Quantum free energy of a crystal with the Lieb structure at T = 1/2

An infinite planar crystal has lattice vectors (2, 0) and (0, 2), with A of mass 1 at (0, 0) and B of mass 2 at (1, 0), (0, 1). Each pair along a unit vector n has energy ½κ(n·(u − u′))² in its in-plane displacements, with κ = 6 at distance 1 and κ = 1 at distance √2. With ħ and Boltzmann's constant 1, bound W, the excess of the quantum over the classical free energy per mode.

Bounds are rounded outwards (lower ones down, upper ones up), and the gaps between them come from the printed numbers.

W is the mean of g = T ln(sinh y/y), y = √x, over the eigenvalues x = ω² of D, the matrix of force constants with each row divided by the mass of its site. As a sum of T ln(1 + x/ν²) over Matsubara frequencies ν, g(x) has derivatives of alternating sign. Since (a − b)² ≤ 2a² + 2b² for each spring, x is at most twice the highest ω² of one atom with the rest clamped, so x ≤ 24.

Site A has four springs of 6 to mass 2, so its own block of D has eigenvalues 12, 12 and it adds to tr D² 2×12² + 4×18 = 360.
Each of the two sites B has two springs of 6 to mass 1 and four springs of 1 to mass 2, so its own block of D has eigenvalues 1, 7 and it adds to tr D² 1² + 7² + 2×18 + 4×1/4 = 87.

For k = 0, 1, …, the moments mₖ = ⟨xᵏ⟩ begin 1, 20/3, 89, 4136/3, 268475/12, 371440, 50064719/8, 106593580. The means of (24 − x)xᵏ begin 52/3, 71, 2272/3, 128581/12, 165510, 21251761/8.

A Gauss, Radau or Lobatto rule replaces the spectrum by a few weighted nodes with the same moments up to order K, fixing none, one or both ends of x's range as nodes. The others are the roots of a polynomial that is orthogonal under the weight which vanishes at those ends. The rule integrates a Hermite interpolant of g, whose remainder has one sign, so rules with a node at 0 give lower bounds and the others upper bounds.
K = 1: Lobatto gives (13/18) g(0) + (5/18) g(24), so W ≥ 0.363.
   Gauss gives g(20/3), so W ≤ 0.468.
K = 2: Radau gives (401/801) g(0) + (400/801) g(267/20), so W ≥ 0.415.
   Radau gives 0.8709 g(213/52) + (401/3105) g(24) ≈ 0.265 + 0.169, so W ≤ 0.434.
K = 3: Lobatto gives 0.4449 g(0) + (639/1280) g(32/3) + (161/2880) g(24) ≈ 0 + 0.3464 + 0.0731, so W ≥ 0.4195.
   Gauss, from the roots of 401x² − 7068x + 11431, gives 0.65305 g(1.8014) + 0.3469458 g(15.82454) ≈ 0.09274 + 0.33025, so W ≤ 0.4230.
K = 4: Radau, from the roots of 92x² − 1916x + 6553, gives 0.300270 g(0) + 0.400661 g(4.31360) + 0.299069 g(16.5125) ≈ 0 + 0.12762 + 0.29429, so W ≥ 0.42191.
   Radau, from the roots of 4100x² − 66908x + 94927, gives 0.62463 g(1.5698) + 0.35918 g(14.749) + 0.016190 g(24) ≈ 0.07782 + 0.32349 + 0.02118, so W ≤ 0.42249.

Gaps are relative to the last row's midpoint, W ≈ 0.422.
K | W ≥ | W ≤ | gap/W
5 | 0.42206 | 0.42221 | 0.036%
6 | 0.422144 | 0.422174 | 0.0071%
7 | 0.4221510 | 0.4221581 | 0.0017%
8 | 0.4221558 | 0.4221571 | 0.00031%
9 | 0.42215606 | 0.42215637 | 7.3×10⁻⁵%
These rules and 18 exact moments took 0.2 s. The Wigner–Kirkwood series begins 5/9 − 89/360 + 2068/8505 − 10739/36288 ≈ 0.2555. Over a range of T, K = 8 gives:
T | W ≥ | W ≤
2 | 0.135246 | 0.135247
1 | 0.252735 | 0.252736
1/2 | 0.422155 | 0.422158
1/4 | 0.60681 | 0.60703
1/8 | 0.7670 | 0.7697

Doubling the mass of every B changes the moments to 1, 16/3, 257/4, 5219/6, 2313563/192, …, and K = 9 then gives 0.34328458 ≤ W′ ≤ 0.34328463. The reduced isotopic partition-function ratio r per B has ln r = 3(W − W′)/T, so 0.4732285 ≤ ln r ≤ 0.4732308, where Bigeleisen and Mayer's first-order formula gives 0.667.